Handy–Bessis bounds for the potential x² − 0.25x on x > 0

A particle is held in x > 0 by a hard wall, where ψ = 0. It has H = ½p² + V, with V = x² − 0.25x and ħ = m = 1. Bound the lowest level, E₀.

Bounds, including derived ones, are rounded outwards (lower ones down, upper ones up). Widths and widening factors come from the printed numbers.

The lowest state has no node, so μₜ = ∫xᵗψ dx are the moments of a positive measure. For a test function h, (H − E)h = R with
  R = −0.5h″ + (x² − 0.25x − E)h.
At E = E₀, ∫Rψ dx = −σh(0), where σ = 0.5|ψ′| at x = 0. Taking h = xᵗ gives
  μₜ₊₂ − 0.25μₜ₊₁ − Eμₜ − 0.5t(t − 1)μₜ₋₂ + σδₜ₀ = 0
With μ₀ = 1, in terms of E, μ₁ and μ₂,
  σ = E + 0.25μ₁ − μ₂
  μ₃ = Eμ₁ + 0.25μ₂
  μ₄ = (16 + 4Eμ₁ + μ₂ + 16Eμ₂)/16
  μ₅ = (16 + 192μ₁ + 4Eμ₁ + 64E²μ₁ + μ₂ + 32Eμ₂)/64

Their Hankel matrix must be positive, also when weighted by x. For instance,
  μ₁μ₃ − μ₂² = Eμ₁² + 0.25μ₁μ₂ − μ₂² ≥ 0
  μ₂μ₄ − μ₃² = μ₂ − E²μ₁² − 0.25Eμ₁μ₂ + Eμ₂² ≥ 0
Where that fails, some h has R > 0 and is not negative at a wall, which the integral above forbids at E₀. At E = 1.3,
  h = x⁴ + 10x³ − 60x² + 80x + 3
  h″ = 12x² + 60x − 120
  R = x⁶ + 9.75x⁵ − 63.8x⁴ + 82x³ + 55x² − 134.75x + 56.1
R is positive for x > 0, with minimum 2.8 at x ≈ 0.785. As h > 0 too, the local energy E + R/h exceeds E, and E₀ > 1.3 (Barta).
At E = 2.2,
  h = x⁶ + 1000x⁵ − 6700x⁴ + 13600x³ − 3600x² − 9900x + 60
  h″ = 30x⁴ + 20000x³ − 80400x² + 81600x − 7200
  R = x⁸ + 999.75x⁷ − 6952.2x⁶ + 13075x⁵ + 7725x⁴ − 48920x³ + 50655x² − 19035x + 3468
R is positive for x > 0, with minimum 62 at x ≈ 1.43. Here h(0) = 60, and h changes sign at x ≈ 0.00605 and 2.11. Kept only where h < 0, so that hR < 0, the test function is a trial state of energy below E, so E₀ < 2.2.
The table has the best bounds found as more moments are used, each with an exactly checked h. Diagonalization guides the search for E. The interval's width is relative to the first excitation energy, E₁ − E₀ ≈ 2.71.

moments up to | matrix size | E₀ | width | seconds
x² | 2 | ≥ −0.1 | — | 0.02
x⁴ | 3 | ≥ −0.1 | — | 0.02
x⁶ | 4 | ≥ 1.50 | — | 0.03
x⁸ | 5 | [1.76, 2.10] | 0.13 | 0.03
x¹⁰ | 6 | [1.81, 1.895] | 0.031 | 0.04
x¹² | 7 | [1.8756, 1.894] | 0.0068 | 0.04
x¹⁴ | 8 | [1.8794, 1.8815] | 7.7×10⁻⁴ | 0.05
x¹⁶ | 9 | [1.88022, 1.88066] | 1.6×10⁻⁴ | 0.06
x²⁰ | 11 | [1.880579, 1.8805898] | 4.0×10⁻⁶ | 0.1
x²⁴ | 13 | [1.88058583, 1.88058616] | 1.2×10⁻⁷ | 0.1

With moments up to x¹⁰: leaving out the matrix weighted by x widens the interval to [0.6, 5.7], by a factor of 60. Any positive factor may multiply both the measure and the test function, which changes the recursion. With moments up to x¹⁰, and factors scaled to the diagonalized state's size:

factor | E₀ | width
exp(−0.6x) | [1.865, 1.912] | 0.017
exp(−1.6x) | [1.866, 1.889] | 0.0085
exp(−4x) | [1.862, 1.887] | 0.0092
exp(−0.3x²) | [1.8794, 1.8838] | 0.0016
exp(−0.7x²) | [1.88049, 1.880602] | 4.1×10⁻⁵
exp(−2x²) | ≤ 1.98 | —

With the factor exp(−0.7x²),
  R = −0.5h″ + 1.4xh′ + (0.02x² − 0.25x + 0.7 − E)h
  0.02μₜ₊₂ − 0.25μₜ₊₁ + [0.7(2t + 1) − E]μₜ − 0.5t(t − 1)μₜ₋₂ + σδₜ₀ = 0
At E = 1.85,
  h = x⁴ + 400x³ − 100x² + 10000x + 20
  h′ = 4x³ + 1200x² − 200x + 10000
  h″ = 12x² + 2400x − 200
  R = 0.02x⁶ + 7.75x⁵ − 97.55x⁴ + 1445x³ − 2670.6x² + 1295x + 77
R is positive for x > 0, with minimum 56 at x ≈ 1.03. Also h > 0, so E₀ > 1.85.
At E = 1.883,
  h = x⁴ − 6x³ − 3x² − 153.5x + 0.01
  h′ = 4x³ − 18x² − 6x − 153.5
  h″ = 12x² − 36x − 6
  R = 0.02x⁶ − 0.37x⁵ + 5.857x⁴ − 20.422x³ + 27.5242x² − 15.312x + 2.98817
R is positive for x > 0, with minimum 0.011 at x ≈ 0.530. Here h(0) = 0.01, and h changes sign at x ≈ 6.51×10⁻⁵ and 8.49, so E₀ < 1.883.

moments up to | E₀ with this factor | width | seconds
x² | ≥ −0.1 | — | 0.02
x⁴ | ≥ 0.6 | — | 0.1
x⁶ | [1.862, 1.8826] | 0.0076 | 0.04
x⁸ | [1.8794, 1.88077] | 5.1×10⁻⁴ | 0.04
x¹⁰ | [1.88049, 1.880602] | 4.1×10⁻⁵ | 0.04
x¹² | [1.880579, 1.8805872] | 3.0×10⁻⁶ | 0.05
x¹⁴ | [1.8805853, 1.88058599] | 2.5×10⁻⁷ | 0.06

Together, these bounds put E₀ in [1.88058583, 1.88058599].

Let E* be the lowest level for V = x² − 0.125x. With test functions exp(−0.7x²) h,
  R = −0.5h″ + 1.4xh′ + (0.02x² − 0.125x + 0.7 − E)h
  0.02μₜ₊₂ − 0.125μₜ₊₁ + [0.7(2t + 1) − E]μₜ − 0.5t(t − 1)μₜ₋₂ + σδₜ₀ = 0
  σ = −0.7 + E + 0.125μ₁ − 0.02μ₂
  μ₃ = −105μ₁ + 50Eμ₁ + 6.25μ₂
  μ₄ = (800 − 10500μ₁ + 5000Eμ₁ − 2175μ₂ + 800Eμ₂)/16
At E = 1.99,
  h = x⁴ + 1000x³ − 100x² + 60000x + 14
  h′ = 4x³ + 3000x² − 200x + 60000
  h″ = 12x² + 6000x − 200
  R = 0.02x⁶ + 19.875x⁵ − 122.69x⁴ + 4122.5x³ − 7656.72x² + 3598.25x + 81.94
R is positive for x > 0, with minimum 39 at x ≈ 0.967. Also h > 0, so E* > 1.99.
At E = 2.0033,
  h = x⁴ − 4x³ − 2x² − 233x + 0.02
  h′ = 4x³ − 12x² − 4x − 233
  h″ = 12x² − 24x − 4
  R = 0.02x⁶ − 0.205x⁵ + 4.7567x⁴ − 15.9968x³ + 20.132x² − 10.5336x + 1.973934
R is positive for x > 0, with minimum 0.031 at x ≈ 0.514. Here h(0) = 0.02, and h changes sign at x ≈ 8.58×10⁻⁵ and 7.94, so E* < 2.0033.
Moments up to x¹⁴ put E* in [2.00184687, 2.00184715], and E* − E₀ in [0.12126088, 0.12126132].